18 strictly correlated electrons in an exponential dot

In the continuous plane, 18 electrons have a density ρ ∝ exp(−2r). Pairs at distance d repel with w = 1/d − 1/√(d² + 4). V is the least mean repulsion of any plan, a joint distribution of the 18 positions with density ρ.

Bounds on V are rounded outwards (lower ones down, upper ones up), and percentages come from the printed numbers unless stated otherwise.

A first bound uses only ∫r²ρ = 18·1.5 = 27. As Σ_{i<j} d² = 18Σ|r_i|² − |Σr_i|², the mean d² of the 153 pairs is at most (2/17)·27 ≈ 3.176, and since w is falling and convex in d², V is at least 153 times w at that d²: V ≥ 28.7.

Upper bounds. The mean number N(r) within r is 1, 2, … at r = 0.189, 0.283, 0.366, 0.443, 0.518, 0.594, 0.672, 0.753, 0.839, 0.931, 1.03, 1.14, 1.27, 1.43, 1.62, 1.88, 2.31. Cut ρ into 1800 thin annuli of equal weight, deal them into 100 equally likely configurations, optimize each one's angles and rotate it at random. Placing electrons at N(r) = t, 1 + t, 2 + t, … for 0 < t < 1 gives V ≤ 77.642, the zigzag t, 2 − t, 2 + t, 4 − t, 4 + t, … gives 77.367, and annealing the deal gives 77.253 (14 s).

Lower bounds. Suppose w ≥ g = u(r) + u(r′) + Σ_{l≤L} K_l(r, r′) cos lθ at all radii and mutual angles θ, where each kernel K_l is positive semidefinite. Summed over all pairs and self-pairs, its term is a sum of squared multipole moments, which average at least those of ρ (zero for l > 0). So V ≥ 17∫ρu + ½∬ρρK₀ − ½Σ∫ρK_l(r, r). A semidefinite program finds g in 20 radial splines, and interval arithmetic checks it everywhere, lowering it slightly where needed. Gaps to the best plan are relative to its repulsion:
L | unknowns | V ≥ | gap | time | g at r = r′ = 0.84
0 | 210 | 44.094 | 43% | 6 s | 0.212
1 | 420 | 64.447 | 17% | 10 s | 0.410 + 0.313 cos θ
2 | 630 | 72.405 | 6.3% | 10 s | 0.544 + 0.495 cos θ + 0.163 cos 2θ
3 | 840 | 75.529 | 2.2% | 15 s | 0.634 + 0.628 cos θ + 0.268 cos 2θ + 0.084 cos 3θ
4 | 1050 | 76.672 | 0.75% | 14 s | 0.692 + 0.720 cos θ + 0.340 cos 2θ + 0.140 cos 3θ + 0.041 cos 4θ
6 | 1470 | 77.096 | 0.20% | 21 s | 0.748 + 0.815 cos θ + 0.416 cos 2θ + 0.201 cos 3θ + 0.086 cos 4θ + 0.030 cos 5θ + 0.007 cos 6θ
8 | 1890 | 77.102 | 0.20% | 34 s | 0.747 + 0.813 cos θ + 0.415 cos 2θ + 0.200 cos 3θ + 0.086 cos 4θ + 0.030 cos 5θ + 0.007 cos 6θ
Terms of g under 0.0005 in size are left out.

So 77.102 ≤ V ≤ 77.253. What follows is uncertified. In the best plan, multipole fluctuations account for 5% of the unrounded gap (l = 1), 9% (l = 2), 4% (l = 3) and 6% (l = 4). The rest is any other l, w − g on the plan's pairs, and discretization.

The bound's derivative approximates the Kantorovich potential v = δV/δρ; a trap −v would balance the repulsion. The last three columns are averages over the best plan, for an electron at r and for the count within r:
r | N(r) | ρ | v − v(3.3) | outward force | distance to nearest neighbour | count's variance
0.079 | 0.20 | 9.8 | 17.8 | 4.6 | 0.35 | 0.2
0.14 | 0.59 | 8.7 | 17.4 | 7.6 | 0.35 | 0.2
0.32 | 2.43 | 6.0 | 15.4 | 13 | 0.37 | 0.4
0.47 | 4.36 | 4.5 | 13.4 | 14 | 0.41 | 0.6
0.61 | 6.20 | 3.4 | 11.6 | 13 | 0.45 | 0.3
0.76 | 8.08 | 2.5 | 9.74 | 12 | 0.52 | 0.5
0.92 | 9.88 | 1.8 | 8.02 | 10 | 0.58 | 0.3
1.1 | 11.62 | 1.3 | 6.38 | 8.2 | 0.66 | 0.7
1.4 | 13.84 | 0.70 | 4.29 | 5.8 | 0.84 | 0.3
1.7 | 15.36 | 0.38 | 2.84 | 4.0 | 1.0 | 0.4
2.6 | 17.38 | 0.063 | 0.668 | 1.4 | 1.7 | 0.2
3.3 | 17.81 | 0.016 | 0 | 0.66 | 2.3 | 0.2

How closely the rounded series for g follow w at r = r′ = 0.84 (rounded and not yet lowered, they can slightly exceed it):
θ | w | L = 1 | L = 2 | L = 4 | L = 8
15° | 4.063 | 0.712 | 1.163 | 1.801 | 2.084
30° | 1.811 | 0.681 | 1.054 | 1.465 | 1.583
45° | 1.079 | 0.631 | 0.894 | 1.061 | 1.073
60° | 0.729 | 0.567 | 0.710 | 0.722 | 0.725
75° | 0.533 | 0.491 | 0.531 | 0.505 | 0.529
90° | 0.412 | 0.410 | 0.381 | 0.393 | 0.411
105° | 0.334 | 0.329 | 0.275 | 0.331 | 0.333
120° | 0.283 | 0.254 | 0.215 | 0.282 | 0.282
150° | 0.228 | 0.139 | 0.197 | 0.218 | 0.226
180° | 0.212 | 0.097 | 0.212 | 0.213 | 0.212

Each program's dual is a relaxed pair distribution. In any plan 18 + 2⟨Σ_{i<j} cos lθ⟩ is a mean square, but these distributions need to keep it nonnegative only for l ≤ L:
l | L = 1 | L = 2 | L = 4 | L = 8 | plan
1 | 0.6 | 0.1 | 0.3 | 0.5 | 0.4
2 | −278 | 1.8 | 0.5 | 0.6 | 0.7
3 | 66 | −257 | 4 | 2.9 | 4
4 | 294 | 87 | 2.3 | 5 | 4
5 | −56 | 36 | −154 | 4 | 6
6 | −227 | 246 | 108 | 22 | 15